Is there a gap in a qubit chain with the moves 010 ↔ 100 and 011 ↔ 110?

Each site of an infinite chain has the states |0⟩, |1⟩, and H = Σhᵢ, where hᵢ acts on 3 consecutive sites as P₁ + P₂ + P₃, with orthogonal projectors on
P₁: 3|010⟩ − 2|100⟩
P₂: 2|011⟩ + |110⟩
P₃: the span of |001⟩, |111⟩
Bound Δ, the infimum of the positive spectrum over all finite defects and domain walls between zero-energy states.

All bounds are rounded outwards (lower ones down, upper ones up). The percentage width comes from the printed bounds, as does the percentage after “at least”, which is rounded down.

The moves conserve the count N(1). Up to period 3, the repeating pattern on which no term acts is 0.

Upper bounds. H maps a finite defect in such patterns only to other shapes and positions of it, and any positive level among these is at least Δ (z is the Bloch phase per step, tried at ±1). A search of hundreds of defects for low levels gave this example:
- …000 1 000… only hops, in steps of 1. On it 13H = 26 − 6z − 6z⁻¹. At z = 1 this is 14/13.

On 4 sites, h₁+h₂ splits the strings on which it acts into connected classes:
0001: 1
0010 0100 1000: [[22,−6,0], [−6,13,−6], [0,−6,4]]/13, characteristic polynomial (x − 1)(169x² − 338x + 16), eigenvalues (13 − 3√17)/13, 1, (13 + 3√17)/13
0011 0110 1010 1100: [[117,26,0,0], [26,65,0,26], [0,0,45,−30], [0,26,−30,33]]/65, characteristic polynomial 325x⁴ − 1300x³ + 1618x² − 636x + 9, eigenvalues 0.0147, 0.775, 1.23, 1.99
0101 1001: [[9,−6], [−6,17]]/13, characteristic polynomial 13x² − 26x + 9, eigenvalues (13 − 2√13)/13, (13 + 2√13)/13
0111 1101: [[9,2], [2,1]]/5, characteristic polynomial 5x² − 10x + 1, eigenvalues (5 − 2√5)/5, (5 + 2√5)/5
1011 1110: [[4,2], [2,6]]/5, characteristic polynomial 5x² − 10x + 4, eigenvalues (5 − √5)/5, (5 + √5)/5
1111: 2

On 5 sites, h₁+h₂+h₃ has these classes:
00001: 1
00010 00100 01000 10000: [[22,−6,0,0], [−6,26,−6,0], [0,−6,13,−6], [0,0,−6,4]]/13, characteristic polynomial (x − 1)(169x³ − 676x² + 656x − 32), eigenvalues 0.0515, 1, 1.51, 2.44
00011 00110 01010 01100 10010 10100 11000: [[117,26,0,0,0,0,0], [26,130,0,26,0,0,0], [0,0,90,−30,−30,0,0], [0,26,−30,85,0,0,26], [0,0,−30,0,130,−30,0], [0,0,0,0,−30,65,−30], [0,0,0,26,0,−30,33]]/65, eigenvalues 0.0895, 0.664, 1.25, 1.41, …
00101 01001 10001: [[22,−6,0], [−6,26,−6], [0,−6,17]]/13, eigenvalues 1, 20/13, 32/13
00111 01101 10101 11001: [[182,26,0,0], [26,65,0,26], [0,0,45,−30], [0,26,−30,98]]/65, characteristic polynomial 325x⁴ − 1950x³ + 3793x² − 2732x + 612, eigenvalues 0.419, 0.842, 1.85, 2.89
01011 01110 10011 10110 11010 11100: [[97,26,−30,0,0,0], [26,130,0,0,26,0], [−30,0,137,26,0,0], [0,0,26,65,0,26], [0,26,0,0,58,−30], [0,0,0,26,−30,98]]/65, eigenvalues 0.450, 0.826, 1.14, 1.86, …
01111 11011 11110: [[14,2,0], [2,5,2], [0,2,11]]/5, characteristic polynomial 25x³ − 150x² + 271x − 134, eigenvalues 0.805, 2.30, 2.90
10111 11101: [[9,2], [2,6]]/5, eigenvalues 1, 2
11111: 3

A short certificate, checked exactly, is M = 0.13{h₁,h₂} + 0.2{h₂,h₃} + 0.67{h₃,h₄} − 0.03{h₁,h₃} + 1.03{h₂,h₄} + {h₁,h₄} + ΣᵢΣ_P aᵢ(P) Pᵢ ≥ 0, where h = ΣP:
projector | a₁, a₂, a₃, a₄ | 1 − Σa
P₁ | 0.15, 0.15, 0.2, −0.25 | 0.75
P₂ | 0.15, 0.3, 0.15, −0.35 | 0.75
P₃ | 0.21, −0.11, 0.14, 0.01 | 0.75
The anticommutators have total weight 1 at each distance up to 3, as in H², and farther terms commute and have products ≥ 0. So the translates of M add up to at most H² − 0.75H, and Δ ≥ 0.75.

Lower bounds. Let εₘ be the least nonzero level of m consecutive terms with open ends. Terms more than 2 apart commute, so their products are ≥ 0, and ‖h‖ ≤ 1. Squaring the block and adding its translates, as Knabe did, then gives Δ ≥ (mεₘ − 2²)/(m − 2), which no length below makes positive. More flexibly, a semidefinite program makes Σᵢⱼhᵢhⱼ/(m − |i − j|) − γΣhᵢ/m + Y⊗1 − 1⊗Y ≥ 0 on the block, where Y acts on the excited states of m − 1 terms, within each class of strings that they connect. Over all translates Y cancels and only distant products are missing, so H² ≥ γH and Δ ≥ γ.
m | largest matrix | εₘ ≥ | in the class of | unknowns in Y | γ | seconds
3 | 7 | 0.0514 | 00010 | 27 | 0.628 | 0.06
4 | 13 | 0.0516 | 000010 | 86 | 1.07692 | 0.08
5 | 24 | 0.0516 | 0000010 | – | not run | 0.02
6 | 46 | 0.0516 | 00000010 | – | not run | 0.02
7 | 86 | 0.0516 | 000000010 | – | not run | 0.04
8 | 166 | 0.0516 | 0000000010 | – | not run | 0.1
9 | 314 | 0.0516 | 00000000010 | – | not run | 0.3

What mattered at m = 4. Each version of that inequality is limited by a worst block state (uncertified), whose products at distance 0, 1, … add up to about the best γ, in units of its energy. With Y = 0 it has 23, 22, 53, 2% of its energy on successive terms, whereas Y forces equal shares.
version | % of its energy in the leading parts of h | products by distance | γ
Y = 0 | P₁: 68, P₂: 18, P₃: 14 | 1.000, −0.625, −0.897, 0.114 | none
no products beyond distance 2 | P₂: 73, P₃: 25, P₁: 2 | 1.000, −0.136, −0.226 | 0.638
full | P₃: 93, P₁: 7 | 1.000, 0.363, −0.286, ≈0 | 1.07692

So 1.07692 ≤ Δ ≤ 14/13, a width of under 0.001% of the upper bound. The level ε₉ ≤ 0.0517, with 41, 55, 4, <1, ≈0, ≈0, ≈0, ≈0, ≈0% of its energy on successive terms, lies at least 95% below Δ: the ends put it inside the bulk gap.